The best order of 6 unequal ions in a linear harmonic trap

6 classical particles move on the x axis: 2 of kind A (charge q = 1, trap energy 1.5x²), 2 of kind B (charge q = 1, trap energy 2x²), 1 of kind C (charge q = 2, trap energy 2x²) and 1 of kind D (charge q = 4, trap energy 0.5x²). A pair at distance r adds qq′/r. Find the order in the ground state, and enclose its energy E₀.

Bounds, including the cost of other orders, are rounded outwards (lower ones down, upper ones up), and the closest rival's energy down and its slack up. Percentages come from the printed bounds.

Clusters first. Write each trap energy as kx²/2. The k total 19, so Lagrange's identity bounds the trap energy below by Σ_pairs kk′r²/38, and each pair can be minimized alone.
pair | number | energy | best r | minimum
AA | 1 | (9/38)r² + 1/r | 1.283 | 1.1693
AB | 4 | (6/19)r² + 1/r | 1.166 | 1.2870
AC | 2 | (6/19)r² + 2/r | 1.468 | 2.0429
AD | 2 | (3/38)r² + 4/r | 2.937 | 2.0429
BB | 1 | (8/19)r² + 1/r | 1.059 | 1.4165
BC | 2 | (8/19)r² + 2/r | 1.334 | 2.2485
BD | 2 | (2/19)r² + 4/r | 2.668 | 2.2485
CD | 1 | (2/19)r² + 8/r | 3.362 | 3.5693
So E₀ ≥ 28.46. The sum of a triple's three such pair energies has the minimum (certified as below) ABA 4.054 (×2), AAC 5.762 (×1), AAD 5.423 (×1), ABB 4.384 (×2), ABC 5.957 (×4), ABD 5.672 (×4), CAD 7.788 (×2), BBC 6.410 (×1), BBD 6.071 (×1), CBD 8.124 (×2). Each pair lies in 4 triples, and dividing the total by 4 gives E₀ ≥ 29.72. The 15 clusters of 4, divided by 6, give 30.86. The 6 clusters of 5, divided by 4, give 31.85.

In a fixed order each pair energy is convex in x′ − x, so it lies above its tangent at trial positions, a constant force qq′/r². The particles then decouple. With G the net force on one from the others, minimizing kx²/2 − Gx gives E ≥ E_trial − Σ (kx − G)²/(2k) for that whole order. Take CABBAD at −1.41, −0.62, −0.08, 0.44, 1.04, 2.94. For each later particle, a row gives the distance, the pair energy and the force on that particle.
C₁ | 0.79, 2.53165, 3.205 | 1.33, 1.50376, 1.131 | 1.85, 1.08108, 0.584 | 2.45, 0.81633, 0.333 | 4.35, 1.83908, 0.423
A₂ | 0.54, 1.85185, 3.429 | 1.06, 0.9434, 0.89 | 1.66, 0.60241, 0.363 | 3.56, 1.1236, 0.316
B₃ | 0.52, 1.92308, 3.698 | 1.12, 0.89286, 0.797 | 3.02, 1.3245, 0.439
B₄ | 0.6, 1.66667, 2.778 | 2.5, 1.6, 0.64
A₅ | 1.9, 2.10526, 1.108
particle | G | kx | slack
C₁ | −5.676 | −5.64 | 0.00016
A₂ | −1.793 | −1.86 | 0.00075
B₃ | −0.374 | −0.32 | 0.00036
B₄ | 1.754 | 1.76 | 4.5×10⁻⁶
A₅ | 3.163 | 3.12 | 0.00031
D₆ | 2.926 | 2.94 | 9.8×10⁻⁵
The rows' pair energies sum to 7.7719 + 4.52126 + 4.14044 + 3.26667 + 2.10526, and the trap adds 10.89700. The minimum for CABBAD is therefore in [32.7008, 32.7026].

trial for CABBAD | lower | upper | gap/E₀
equal spacing 0.9 from −1.85, matched to the equilibrium | 9 | 39 | 92%
equilibrium rounded to 0.1 | 32.55 | 32.74 | 0.58%
equilibrium rounded to 0.01 | 32.7008 | 32.7026 | 0.0055%
equilibrium rounded to 0.001 | 32.702262 | 32.702332 | 0.00021%
Measured from the final upper bound, the cluster bounds leave 13%, 9.1%, 5.6% and 2.6%.

The closest rival, CBBAAD, taken at −1.36, −0.55, −0.02, 0.5, 1.09, 2.97, has the unbalanced forces −0.06, 0.087, −0.203, 0.155, −0.012, 0.014, so it can't go below its energy less its slack, 32.7625 − 0.0107 = 32.7518. Certifying all 90 orders (up to reflection) at their equilibria, in interval arithmetic, took 0.1 s. The table has the lowest 14 and the highest two.
rank | order | spacings | E, at least
1 | CABBAD | 0.79, 0.54, 0.52, 0.60, 1.89 | 32.702324
2 | CBBAAD | 0.81, 0.53, 0.53, 0.59, 1.88 | 32.7616
3 | CBABAD | 0.81, 0.52, 0.52, 0.60, 1.89 | 32.877
4 | CABABD | 0.79, 0.53, 0.52, 0.55, 1.94 | 33.113
5 | CAABBD | 0.79, 0.53, 0.51, 0.56, 1.94 | 33.185
6 | CBAABD | 0.81, 0.52, 0.51, 0.55, 1.93 | 33.297
7 | AABBCD | 0.61, 0.54, 0.52, 0.75, 2.11 | 33.388
8 | ACBBAD | 0.76, 0.70, 0.53, 0.60, 1.90 | 33.476
9 | ABBACD | 0.63, 0.52, 0.52, 0.74, 2.10 | 33.666
10 | ABABCD | 0.63, 0.51, 0.52, 0.75, 2.11 | 33.672
11 | ACBABD | 0.75, 0.70, 0.52, 0.55, 1.94 | 33.89
12 | ACABBD | 0.75, 0.69, 0.52, 0.56, 1.95 | 33.97
13 | ABBCAD | 0.63, 0.52, 0.67, 0.74, 1.91 | 34.05
14 | ABCBAD | 0.63, 0.65, 0.66, 0.60, 1.90 | 34.18
89 | BACDAB | 0.51, 0.62, 1.02, 0.76, 0.50 | 49.55
90 | BAADCB | 0.51, 0.48, 0.79, 0.98, 0.63 | 49.70
The first equilibrium's energy is at most 32.702325. So 32.702324 ≤ E₀ ≤ 32.702325, and the ground state is CABBAD. Any inequivalent order costs at least 0.059 more, about 0.18% of E₀.